A one-dimensional cluster A₂B₂C with contact forces

The real line holds two bosons A of mass 1, two bosons B of mass 4 and one particle C of mass 1. H = Σpᵢ²/2mᵢ + Σgᵢⱼδ(xᵢ − xⱼ) over ten pairs (ħ = 1), where g(AA) = 2, g(AB) = −3, g(AC) = −2, g(BB) = −2 and g(BC) = −3. Is A₂B₂C stable, and where is the bottom E of its spectrum?

Decimal bounds, including those on the margin of stability, are rounded outwards (lower ones down, upper ones up). Percentages come from the printed bounds.

A pair of reduced mass μ has the cusp exp(−κ|x|), with κ = −μg: κ(AA) = −2 × 1/2 = −1, κ(AB) = 3 × 4/5 = 12/5, κ(AC) = 2 × 1/2 = 1, κ(BB) = 2 × 2 = 4 and κ(BC) = 3 × 4/5 = 12/5. So AB is bound at −½ × 12/5 × 3 = −18/5, AC is bound at −½ × 1 × 2 = −1, B₂ is bound at −½ × 4 × 2 = −4 and BC is bound at −½ × 12/5 × 3 = −18/5.

Hall–Post: the internal kinetic energy is the sum of the pairs' relative ones with weights (mᵢ + mⱼ)/11, and each weight divides that pair's energy. Dropping the AA repulsion leaves E ≥ −4 × (18/5)/(5/11) − 2 × 1/(2/11) − 4/(8/11) − 2 × (18/5)/(5/11) = −3201/50 = −64.0200.

Barta: E is at least the least Hψ/ψ of any positive ψ. The product ψ of the ten cusps cancels every δ, and decays in each gap at the rate a = Σκ of the pairs spanning it. With vᵢ = −∂ᵢ ln ψ/mᵢ, the 16 orderings up to reflection have
ordering | a | v | Hψ/ψ = −Σ½mv² | probability, rounded to sum to 1
AABBC | 24/5, 58/5, 66/5, 34/5 | −24/5, −34/5, −2/5, 8/5, 34/5 | −316/5 | 0.0809
AABCB | 24/5, 58/5, 66/5, 56/5 | −24/5, −34/5, −2/5, 2, 14/5 | −1316/25 | 0.0491
AACBB | 24/5, 58/5, 72/5, 56/5 | −24/5, −34/5, −14/5, 4/5, 14/5 | −1388/25 | 0.0450
ABABC | 24/5, 56/5, 66/5, 34/5 | −24/5, −8/5, −2, 8/5, 34/5 | −1172/25 | 0.0837
ABACB | 24/5, 56/5, 66/5, 56/5 | −24/5, −8/5, −2, 2, 14/5 | −908/25 | 0.0508
ABBAC | 24/5, 56/5, 48/5, 34/5 | −24/5, −8/5, 2/5, 14/5, 34/5 | −44 | 0.1151
ABBCA | 24/5, 56/5, 48/5, 24/5 | −24/5, −8/5, 2/5, 24/5, 24/5 | −40 | 0.1631
ABCAB | 24/5, 56/5, 56/5, 56/5 | −24/5, −8/5, 0, 0, 14/5 | −808/25 | 0.0599
ABCBA | 24/5, 56/5, 56/5, 24/5 | −24/5, −8/5, 0, 8/5, 24/5 | −832/25 | 0.0699
ACABB | 24/5, 48/5, 72/5, 56/5 | −24/5, −24/5, −24/5, 4/5, 14/5 | −1288/25 | 0.0544
ACBAB | 24/5, 48/5, 56/5, 56/5 | −24/5, −24/5, −2/5, 0, 14/5 | −976/25 | 0.0699
BAABC | 56/5, 56/5, 66/5, 34/5 | −14/5, 0, −2, 8/5, 34/5 | −1148/25 | 0.0359
BAACB | 56/5, 56/5, 66/5, 56/5 | −14/5, 0, −2, 2, 14/5 | −884/25 | 0.0218
BABAC | 56/5, 56/5, 48/5, 34/5 | −14/5, 0, 2/5, 14/5, 34/5 | −1076/25 | 0.0493
BACAB | 56/5, 56/5, 56/5, 56/5 | −14/5, 0, 0, 0, 14/5 | −784/25 | 0.0128
BBAAC | 56/5, 72/5, 48/5, 34/5 | −14/5, −4/5, 24/5, 14/5, 34/5 | −1388/25 | 0.0384
The least value, in AABBC, proves E ≥ −316/5 = −63.2000. The probabilities go as 1/Πa, halved for ABCBA and BACAB with no separate mirror image, and averaging with their unrounded values gives E ≤ −44.4190.

The v need not be a gradient. Squaring ∂ᵢ + mᵢvᵢ proves E ≥ −max Σ½mv² whenever the separation speeds of two neighbours, before and after their exchange, add up to at least −2g: −4 for AA, 6 for AB, 4 for AC, 4 for BB and 6 for BC. The optimum rounds to this, with v reversed and negated in mirror images.
ordering | v | Σ½mv²
AABBC | −3.7, −5.7, −0.56, 1.44, 5.9 | 45.2694
AABCB | −3.93, −5.93, −0.85, 1.42, 2.96 | 45.2813
AACBB | −3.99, −5.99, −3.1, 0.63, 2.63 | 45.3327
ABABC | −4.74, −1.92, −1.06, 1.81, 6.26 | 45.3144
ABACB | −4.95, −2.16, −1.24, 1.73, 3.28 | 45.3645
ABBAC | −5, −1.62, 0.38, 3.51, 6.49 | 45.2577
ABBCA | −5.41, −1.58, 0.42, 4.5, 5.52 | 45.33985
ABCAB | −5.24, −2.16, −0.14, 0.89, 3.29 | 45.11405
ABCBA | −5.52, −1.92, 0, 1.92, 5.52 | 45.216
ACABB | −4.89, −4.78, −3.67, 0.67, 2.67 | 45.2703
ACBAB | −5.25, −4.76, −0.78, 0.88, 3.05 | 45.31905
BAABC | −2.99, 0.19, −1.81, 1.86, 6.15 | 45.36675
BAACB | −3.19, 0.02, −1.98, 1.58, 3.29 | 45.209
BABAC | −3.01, −0.39, 0.71, 3.04, 6.55 | 45.2765
BACAB | −3.36, −0.44, 0, 0.44, 3.36 | 45.352
BBAAC | −2.6, −0.6, 4.3, 2.3, 6.19 | 45.28805
In ABBCA, for instance, AB has 3.83 + 2.17 = 6 with BABCA, BB has 2 × 2 = 4, BC has 4.08 + 1.92 = 6 with ABCBA and CA has 1.02 + 2.98 = 4 with ABBAC. Hence E ≥ −45.36675.

For an upper bound, let the rate in a gap depend freely on the two groups that it separates: a = 5 for A–AB₂C, 11.7 for B–A₂BC, 6.4 for C–A₂B₂, 10.8 for A₂–B₂C, 12 for AB–ABC, 9.6 for AC–AB₂, 13.8 for B₂–A₂C and 13.3 for BC–A₂B.
ordering | probability, rounded to sum to 1 | v | Σ½mv² | contacts Σga
AABBC | 0.0955 | −5, −5.8, −0.625, 1.725, 6.4 | 56.53 | 10 − 32.4 − 26.6 − 19.2 = −68.2
AABCB | 0.0522 | −5, −5.8, −0.625, 1.6, 2.925 | 48.49 | 10 − 32.4 − 39.9 − 35.1 = −97.4
AACBB | 0.0503 | −5, −5.8, −3, 0.525, 2.925 | 51.48 | 10 − 21.6 − 41.4 − 23.4 = −76.4
ABABC | 0.0859 | −5, −1.75, −1.3, 1.725, 6.4 | 45.90 | −15 − 36 − 39.9 − 19.2 = −110.1
ABACB | 0.0470 | −5, −1.75, −1.3, 1.6, 2.925 | 37.86 | −15 − 36 − 26.6 − 35.1 = −112.7
ABBAC | 0.1190 | −5, −1.75, 0.6, 3.2, 6.4 | 44.95 | −15 − 24 − 28.8 − 12.8 = −80.6
ABBCA | 0.1524 | −5, −1.75, 0.6, 4.6, 5 | 42.43 | −15 − 24 − 28.8 − 10 = −77.8
ABCAB | 0.0521 | −5, −1.75, 0, 0.3, 2.925 | 35.78 | −15 − 36 − 24 − 35.1 = −110.1
ABCBA | 0.0609 | −5, −1.75, 0, 1.75, 5 | 37.25 | −15 − 36 − 36 − 15 = −102
ACABB | 0.0566 | −5, −4.6, −4.2, 0.525, 2.925 | 49.56 | −10 − 19.2 − 41.4 − 23.4 = −94
ACBAB | 0.0651 | −5, −4.6, −0.6, 0.3, 2.925 | 40.96 | −10 − 28.8 − 36 − 35.1 = −109.9
BAABC | 0.0367 | −2.925, −0.3, −1.3, 1.725, 6.4 | 44.43 | −35.1 + 24 − 39.9 − 19.2 = −70.2
BAACB | 0.0201 | −2.925, −0.3, −1.3, 1.6, 2.925 | 36.39 | −35.1 + 24 − 26.6 − 35.1 = −72.8
BABAC | 0.0509 | −2.925, −0.3, 0.6, 3.2, 6.4 | 43.48 | −35.1 − 36 − 28.8 − 12.8 = −112.7
BACAB | 0.0111 | −2.925, −0.3, 0, 0.3, 2.925 | 34.31 | −35.1 − 24 − 24 − 35.1 = −118.2
BBAAC | 0.0442 | −2.925, −0.525, 4.2, 3.2, 6.4 | 52.08 | −23.4 − 41.4 + 19.2 − 12.8 = −58.4
The unrounded entries give E ≤ −44.8176, and sums of 3, 8 and 24 such functions, with identical particles told apart and then symmetrized, give −44.8650, −44.9846 and −45.0064 (3.6 s).

Against E ≤ −45.0064, relative gaps are 42% for Hall–Post, 40% for Barta and 0.63% for the unrounded v, whose bound is −45.2880 (50 ms). Dropping the AA repulsion lowers that to −49.751. Uncertified, the optimum's multipliers (and the trial state) give probability 0.140 (0.144) to ABBCA, 0.119 (0.119) to ABBAC and 0.116 (0.103) to AABBC, the trial state's three likeliest orderings, while ⟨δ⟩ is 1.92 (2.03) for AA, 3.78 (3.76) for AB, 2.85 (2.81) for AC, 6.13 (6.24) for BB and 4.24 (4.20) for BC.

The same bound on the fragments gives thresholds of at least −32.1430 for A + AB₂C, at least −23.4530 for C + A₂B₂, at least −16.3067 for AC + AB₂, at least −15.3067 for A₂ + B₂C, at least −15.1127 for B + A₂BC, at least −14.0568 for AB + ABC, at least −9.2137 for BC + A₂B and at least −5.7778 for B₂ + A₂C. So A₂B₂C is stable, by at least 12.8634, or about 29% of |E|.